Periodic minorants for the fluxonium potential 0.125φ² − cos φ

A Josephson junction shunted by an inductor, at zero flux, has H = 4n² + V in units of its charging energy, with V = 0.125φ² − cos φ. Here n = −i d/dφ, and φ runs over the whole line. Bound the two lowest levels, E₀ and E₁.

Bounds, including those on π² and E₁ − E₀, are rounded outwards (lower ones down, upper ones up). Gaps come from the printed numbers.

Replacing the cosine by −1 leaves an oscillator of frequency √2, so E₀ ≥ −0.30 and E₁ ≥ 1.12. To do better, take a whole number M, put z = cos(φ/M), and keep the first J of the positive terms in φ² = M²[2(1 − z) + (1/3)(1 − z)² + (4/45)(1 − z)³ + …], for |φ| ≤ πM. Neumann cuts at ±πM only lower the levels, so in each parity the lesser of the inner level and the least V outside is a lower bound. With M = 3, V > 10.025 outside, as π² > 9.8, and J = 1 gives V ≥ −4z³ + 0.75z + 2.25 inside. The inner problem's lowest even and odd states ψ have the sign of a factor G, so μₜ = ∫zᵗGψ dφ are moments of a positive measure (Handy and Bessis). Write (H − E)Gh(z) = GR, with primes for d/dz. Then ∫GRψ dφ = 0 is their recursion.
For E₀, with G = 1 and μ₀ = 1:
  R = ((4/9)z² − 4/9)h″ + (4/9)zh′ + (−4z³ + 0.75z + 2.25 − E)h
  −4μₜ₊₃ + 0.75μₜ₊₁ + [(1/36)(16t² + 81) − E]μₜ − (4/9)t(t − 1)μₜ₋₂ = 0
  μ₃ = (9 − 4E + 3μ₁)/16
  μ₄ = (97μ₁ − 36Eμ₁ + 27μ₂)/144
  μ₅ = (−269 − 108E + 81μ₁ + 2320μ₂ − 576Eμ₂)/2304
At E = 0.26,
  h = z⁵ + z² − 0.1z + 0.5
  h′ = 5z⁴ + 2z − 0.1
  h″ = 20z³ + 2
  R = −4z⁸ + 0.75z⁶ + (8191/900)z⁵ + 0.4z⁴ − (365/36)z³ + (6647/1800)z² + (148/1125)z + 191/1800
R is positive for −1 < z < 1, with minimum 0.013 at z ≈ 0.701. As h > 0 too, the local energy E + R/h exceeds E, and E₀ > 0.26 (Barta).
For E₁, with G = sin(φ/6) and μ₀ = 1:
  R = ((4/9)z² − 4/9)h″ + ((8/9)z + 4/9)h′ + (−4z³ + 0.75z + 85/36 − E)h
  −4μₜ₊₃ + 0.75μₜ₊₁ + [(1/36)(16t² + 16t + 85) − E]μₜ + (4/9)tμₜ₋₁ − (4/9)t(t − 1)μₜ₋₂ = 0
  μ₃ = (85 − 36E + 27μ₁)/144
  μ₄ = (16 + 117μ₁ − 36Eμ₁ + 27μ₂)/144
  μ₅ = (−257 − 108E + 593μ₁ + 2896μ₂ − 576Eμ₂)/2304
At E = 2.31,
  h = z⁷ + 2z⁶ + 1.7z⁵ + 3.8z⁴ + 5.3z³ + 3.8z² + 6.95z + 5.92
  h′ = 7z⁶ + 12z⁵ + 8.5z⁴ + 15.2z³ + 15.9z² + 7.6z + 6.95
  h″ = 42z⁵ + 60z⁴ + 34z³ + 45.6z² + 31.8z + 7.6
  R = −4z¹⁰ − 8z⁹ − 6.05z⁸ + 11.24z⁷ + (12373/600)z⁶ − (3296/1125)z⁵ − (114677/9000)z⁴ − 0.648z³ + (42121/18000)z² + (1957/9000)z + 77/5625
R is positive for −1 < z < 1, with minimum 0.0086 at z ≈ −0.0466. Also h > 0, so E₁ > 2.31.

The table has the best bounds found for other M and J too, each with an exactly checked h. Diagonalization guides the choice of M, E and the highest moment, and the times leave out the lower orders run first. The gap is from E₀'s lower bound to its best upper bound, which is given below, relative to E₁ − E₀ ≈ 2.16.

M | J | highest moment in either parity | E₀ ≥ | E₁ ≥ | gap | seconds
3 | 1 | 16 | 0.349 | 2.32 | 0.0065 | 0.2
3 | 2 | 16 | 0.3608 | 2.475 | 0.0010 | 0.2
4 | 1 | 20 | 0.3553 | 2.425 | 0.0036 | 0.3
4 | 3 | 20 | 0.36287 | 2.5172 | 5.5×10⁻⁵ | 0.4
5 | 4 | 32 | 0.3629826 | 2.52052 | 2.4×10⁻⁶ | 1
6 | 8 | 40 | 0.36298755 | 2.52074388 | 1.2×10⁻⁷ | 2

For M = 4 and J = 3 the potential is (−360z⁴ − 8z³ + 414z² − 264z + 173)/45. Moments up to z⁴, z⁸, z¹², z¹⁶ and z²⁰ give E₀ ≥ −1.1, 0.13, 0.3532, 0.36270 and 0.36287.

From above, a Gaussian of variance v, and φ times it, have the energies
  1/v + 0.125v − exp(−0.5v)
  3/v + 0.375v − (1 − v) exp(−0.5v)

oscillator states of each parity | v | E₀ ≤ | E₁ ≤
1 | 2 | 0.383 | 2.618
4 | 2 | 0.36311 | 2.52087
12 | 1.4 | 0.36298780 | 2.52074405
45 | 1 | 0.36298780 | 2.52074405

So the best bounds put the transition energy E₁ − E₀ in [2.15775608, 2.15775650].